Bose–Hubbard model on the triangular lattice at filling 3/2

Each site of the infinite triangular lattice holds any number of bosons, n = b†b. A site has 6 neighbours.
H = −Σ_⟨ij⟩ K_ij + Σ u_i, with K_ij = b_i†b_j + h.c. and u = 30n(n − 1).
Bound e, the lowest energy per site at mean density ⟨n⟩ = 3/2.

Bounds and percentage ranges are rounded outwards (lower ends down, upper ends up). Gaps and other percentages come from the printed numbers.

Anderson's bound writes H as a sum of overlapping cluster Hamiltonians h, each at least its lowest level. A chemical potential handles the density: replacing u by v = u − 50n shifts e by −75. Each h conserves N = Σ n, so small N can be diagonalized (levels at or near the minimum are rounded down, to certified floors). For the tail of large N, h is bounded by a sum of one-site floors, since ±K_ij ≤ n_i + n_j.
A bond has h = −K₁₂ + (1/6)(v₁ + v₂). On |2, 1⟩, |3, 0⟩ (symmetrized) it is [−17, −√3; −√3, 5]. For N = 0…4 the lowest levels are 0, −9.333, −17.052, −17.1356, −14.425. For whole n the floor is 5n² − (43/3)n ≥ 10n − 86/3 on each end, so h ≥ 10N − 172/3, which is at least −7.3334 from N = 5 on. So e ≥ 75 + 3 × (−17.1356) ≥ 23.593.

For the star of bonds around a site, let h be 0.54u − 31.8n at the centre, plus the mean of 0.46u − 26.8n − 3K over its 6 neighbours. For N = 0…15 the lowest levels are 0, −31.855, −36.898, −41.738, −46.409, −50.918, −55.253, −59.369, −61.119, −61.841, −62.1474, −62.131, −61.795, −61.052, −59.418, −55.787. For whole n the floor is 16.2n² − 51n ≥ 4.1n − 45.4 on the centre and 2.3n² − (109/15)n ≥ 4.1n − 203/15 on each of 6 tips, so h ≥ 4.1N − 126.6, which is at least −61 from N = 16 on. The stars add up to H with u replaced by u − 58.6n, so e ≥ 87.9 − 62.1474 ≥ 25.752.

Trial states bound e from above. The best Gutzwiller product of one-site states that was found has probabilities P(0), P(1), … ≈ 0.003, 0.502, 0.487, 0.008, <0.001, … with |⟨b⟩| = 0.85. From its unrounded amplitudes, on-site energy 30.657 and hopping −4.297 give e ≤ 26.360. Products of clusters of 2 sites, holding 1/6 of the bonds, give 26.329. Those of 3 sites, holding 1/3 of the bonds, give 26.291. Those of 4 sites, holding 5/12 of the bonds, give 26.271.

In the table, a cluster's bonds first have equal weights within a class, each with its share of its ends. Then each u, n and bond gets its own weight. The chemical potential is optimized for every entry. Sectors up to the listed N are certified one by one, on symmetric states, which hold the lowest level by Perron–Frobenius. A star's rim is the bonds among its tips. Gaps from the reweighted bounds to 26.271 are relative to T = 4.39, the size of the hopping energy in the cluster product.
clusters | sites | N ≤ | states in the largest sector | e ≥ (equal) | e ≥ (reweighted) | gap | seconds
bonds | 2 | 24 | 13 | 23.593 | 23.593 | 61% | 0.09
triangles | 3 | 8 | 10 | 25.165 | 25.165 | 25% | 0.05
two triangles on one bond | 4 | 10 | 91 | 25.193 | 25.219 | 24% | 0.3
stars | 7 | 17 | 797 | 25.757 | 25.761 | 12% | 1
stars with their rims | 7 | 17 | 8925 | 25.709 | 25.769 | 11% | 6

Once averaged over the lattice's symmetries, a state has the same ⟨n⟩, ⟨u⟩ and ⟨K⟩ throughout each class, and reweighting exploits that. The optimum of the equally weighted stars with their rims has these uncertified averages:
part | averages | its best share of the class's u or K
α: 1 site of degree 6 | ⟨n⟩ = 1.50, ⟨u⟩ = 30.57 | 0.47
β: 6 sites of degree 3 | ⟨n⟩ = 1.50, ⟨u⟩ = 30.72 | 0.53
6 bonds α–β | ⟨K⟩ = 1.61 | 0.88
6 bonds β–β | ⟨K⟩ = 1.70 | 0.12
After reweighting, ⟨u⟩ = 30.68 on sites and ⟨K⟩ = 1.64 on bonds. Leaving the weights of n, of u or of the bonds unoptimized gives 25.725, 25.724 or 25.709. With all weights free, also making equivalent sites agree on every P(n) up to n = 5 adds nothing visible. At the reweighted optimum (25.769) the 7-site cluster has N = 10 and 11 with weights 0.50 and 0.50, and P(n) ≈ 0.003, 0.501, 0.488, 0.008, <0.001, … on a site of degree 6, against 0.003, 0.502, 0.487, 0.008, <0.001, … in the cluster product. Thus 25.769 ≤ e ≤ 26.271, and the Gutzwiller bound is too high by 2.0% to 14% of T.

With the hopping scaled by s, using reweighted stars:
s | e ≥ | Gutzwiller e ≤ | its largest |⟨b⟩|
1/4 | 29.079 | 29.212 | 0.74
1/2 | 28.059 | 28.344 | 0.78
3/4 | 26.950 | 27.394 | 0.81
5/4 | 24.497 | 25.246 | 0.88
3/2 | 23.163 | 24.055 | 0.90
2 | 20.312 | 21.462 | 0.95
As e is concave in s, the true hopping energy at s = 1 is at least (20.312 − 26.271)/1 = −5.959 and at most (26.271 − 29.079)/0.75 = −3.744.